Exactly solvable pieces for the spin-5/2 Heisenberg model on an eight-coordinated trigonal net, J = (1, 3/4)

Spins 5/2 sit on an infinite eight-coordinated trigonal net. Its 3D cell has three sites (A1 to A3), and A2(0,1,0) is A2 shifted by (0,1,0) cells. Each cell's twelve bonds form two symmetry classes:
class 1, J₁ = 1: A1–A2(0,1,0), A1–A2(1,−1,−1), A1–A3(1,0,0), A1–A3(−1,1,−1), A2–A3(−1,0,−1), A2–A3(0,1,1) (making sheets)
class 2, J₂ = 3/4: A1–A2, A1–A2(1,0,−1), A1–A3, A1–A3(0,1,−1), A2–A3(−1,0,0), A2–A3(0,1,0) (making a connected net)
H = Σ J Sᵢ·Sⱼ counts each bond once, with ħ = 1. Bound the ground-state energy per site, e.

Decimal bounds are rounded outwards (lower ones down, upper ones up). Gaps and percentages come from the printed numbers.

Let cₖ be the mean of ⟨S·S⟩ over class k. The classes have 2 and 2 bonds per site, so e = 2c₁ + (3/2)c₂. An operator inequality on a small piece, averaged over its symmetry copies, constrains c₁ and c₂ in any state. Minimizing e under such constraints gives a lower bound. A piece's sites are numbered as listed, and a sum of spins shares its letter with its quantum number.

Single bonds allow −35/4 ≤ c₁, c₂ ≤ 25/4, so e ≥ −245/8, with the optimum c = (−35/4, −35/4).

Stars.
(a) On the four-arm star {A1, A2(0,1,0), A3(1,0,0), A2(1,−1,−1), A3(−1,1,−1)}, K = S₂+S₃+S₄+S₅ and T = S₁+K give S₁·K = (1/2)T(T+1) − (1/2)K(K+1) − 35/8, with minimum −55/2 at (K, T) = (10, 15/2) (next −25 at (9, 13/2), then −45/2 at (8, 11/2)). Its four bonds of class 1 give 4c₁ ≥ −55/2, which the last optimum's −35 violates.
(b) On the eight-arm star {A1, A2, A3, A2(0,1,0), A3(1,0,0), A2(1,0,−1), A3(0,1,−1), A2(1,−1,−1), A3(−1,1,−1)}, K = S₂+…+S₉ and T = S₁+K give S₁·K = (1/2)T(T+1) − (1/2)K(K+1) − 35/8, with minimum −105/2 at (K, T) = (20, 35/2) (next −50 at (19, 33/2), then −95/2 at (18, 31/2)). Its bonds 1–4, 1–5, 1–8, 1–9 (class 1) and 1–2, 1–3, 1–6, 1–7 (class 2) give 4c₁ + 4c₂ ≥ −105/2, which the last optimum's −70 violates.
By (a) and (b), e = (1/8)(4c₁) + (3/8)(4c₁ + 4c₂) ≥ −55/16 − 315/16 = −185/8, now at c = (−55/8, −25/4).

Simplices.
(c) On the triangle {A1, A2(0,1,0), A3(−1,1,−1)}, T = S₁+S₂+S₃ gives S₁·S₂ + S₁·S₃ + S₂·S₃ = (1/2)T(T+1) − 105/8, with minimum −51/4 at T = 1/2 (next −45/4 at 3/2, then −35/4 at 5/2). Its three bonds of class 1 give 3c₁ ≥ −51/4, which the last optimum's −165/8 violates.
The new optimum also rests on a piece of an earlier kind.
(d) The four-arm star {A1, A2, A3, A2(1,0,−1), A3(0,1,−1)} has the levels of (a). Its four bonds of class 2 give 4c₂ ≥ −55/2, which the last optimum's −25 satisfies.
By (d) and (c), e = (3/8)(4c₂) + (2/3)(3c₁) ≥ −165/16 − 17/2 = −301/16, now at c = (−17/4, −55/8).

Complete multipartite pieces gain nothing, as c = (−17/4, −55/8) still satisfies the one inequality kept for these pieces: 2c₁ + 2c₂ ≥ −30, from equal weights on the square {A1, A1(1,0,0), A3(1,0,0), A3(0,1,−1)} (opposite corners first).

Pieces with weighted inner bonds.
(e) On the 9-site piece {A1, A2, A3, A2(1,0,−1), A3(0,1,−1), A2(0,1,0), A3(−1,1,−1), A3(1,0,0), A2(1,−1,−1)}, K = S₆+S₇, L = S₈+S₉, M = S₂+S₃+S₄+S₅+K+L and T = S₁+M give 6S₁·M + 5S₈·S₉ + 5S₆·S₇ = 3T(T+1) − 3M(M+1) + (5/2)L(L+1) + (5/2)K(K+1) − 455/4, with minimum −565/2 at (K, L, M, T) = (2, 2, 14, 23/2), (2, 3, 15, 25/2) and (3, 3, 16, 27/2) (next −555/2), up to swapping like groups of sites. Its bonds 1–6, 1–7, 1–8, 1–9, 6–7, 8–9 (class 1) and 1–2, 1–3, 1–4, 1–5 (class 2), counted with their weights, give 34c₁ + 24c₂ ≥ −565/2, which the last optimum's −619/2 violates.
By (d) and (e), e = (3/136)(4c₂) + (1/17)(34c₁ + 24c₂) ≥ −165/272 − 565/34 = −4685/272, now at c = (−235/68, −55/8).

Trial states give upper bounds.
Point the spins in a plane, with A1 at 0°, A2 at 105°, A3 at 210°, and turn them by 255°, 45° and 105° per cell along the three axes. Then c₁ = (25/6)cos 105° + (25/12)cos 150° and c₂ = (25/12)cos 105° + (25/6)cos 150°, so e ≤ −11.9867.
Put A3 down and A1 and A2 up in every cell. Then 4 of 6 and 4 of 6 bonds are antiparallel, so c = (−25/12, −25/12) and e ≤ −175/24 < −7.2916.
On each antiparallel bond, with i up and j down, now apply exp(−2iθ SˣᵢSʸⱼ), and write s = sin θ, u = cos θ. These gates commute, and a partner of spin S shortens a site's mean spin by u^(2S). Summing 2S over a site's partners gives m = 20 (A1, A2) and 40 (A3). With g = uᵐ⁻¹, a gated bond's ⟨S·S⟩ is multiplied by gᵢgⱼ + s(gᵢ + gⱼ), and any other's by u^(2S) for each partner that its ends don't share:
  c₁ = (25/12)u³⁰ − (25/6)u⁵⁸ − (25/6)su¹⁹ − (25/6)su³⁹
  c₂ = (25/12)u⁴⁰ − (25/6)u⁵⁸ − (25/6)su¹⁹ − (25/6)su³⁹
At s = 0.05, c ≈ (−2.27021, −2.29516) and e ≤ −7.9831.

Each row keeps the pieces above it, except in the last column. Gaps run from the exact fractions above to the −11.9867 of the coplanar state, relative to its magnitude.
pieces added | inequalities kept for these pieces (the strongest for each left side) | e ≥ | gap | e ≥ from these and single bonds
single bonds | 4 | −30.6250 | 155% | −30.6250
stars | 7 | −23.1250 | 93% | −23.1250
simplices | 1 | −18.8125 | 57% | −21.6250
complete multipartite pieces | 1 | −18.8125 | 57% | −26.8750
pieces with weighted inner bonds | 31 | −17.2243 | 44% | −17.3125
The last column also rests on:
  42c₁ + 32c₂ ≥ −735/2, from weights 8 (1–2, 1–3, 1–4, 1–5, 1–6, 1–7, 1–8, 1–9) and 5 (6–7, 8–9) on the 9-site piece {A1, A2, A3, A2(1,0,−1), A3(0,1,−1), A2(0,1,0), A3(−1,1,−1), A3(1,0,0), A2(1,−1,−1)}
  for simplices, e = (3/2)c₂ + (2/3)(3c₁) ≥ −105/8 − 17/2 = −173/8
  for complete multipartite pieces, e = (1/2)c₁ + (3/4)(2c₁ + 2c₂) ≥ −35/8 − 45/2 = −215/8
  for pieces with weighted inner bonds, e = (1/80)(34c₁ + 24c₂) + (3/80)(42c₁ + 32c₂) ≥ −113/32 − 441/32 = −277/16
Of the inequalities kept in all rows together, 33 aren't printed above, as no bound in the table needs them.

So −17.2243 ≤ e ≤ −11.9867. The coplanar state, with c ≈ (−2.88263, −4.14765), leaves slack 10.9094 in (d) and 84.9470 in (e). Multiplied by 3/136 and 1/17, that is 5% and 95% of the gap of 5.2376. With e ≤ −11.9867, single bonds and the lettered inequalities force −4.250 ≤ c₁ ≤ −0.837; −6.875 ≤ c₂ ≤ −2.324.

Varying J₂ alone also uses:
  34c₁ ≥ −265/2, from weights 6 (1–2, 1–3, 1–4, 1–5) and 5 (2–3, 4–5) on the bow tie {A1, A2(0,1,0), A3(−1,1,−1), A3(1,0,0), A2(1,−1,−1)}
The bound is then a broken line:
J₂ | optimal c | e ≥
0 to 12/17 | (−265/68, −25/4) | −265/34 − (25/2)J₂
12/17 to 2 | (−235/68, −55/8) | −235/34 − (55/4)J₂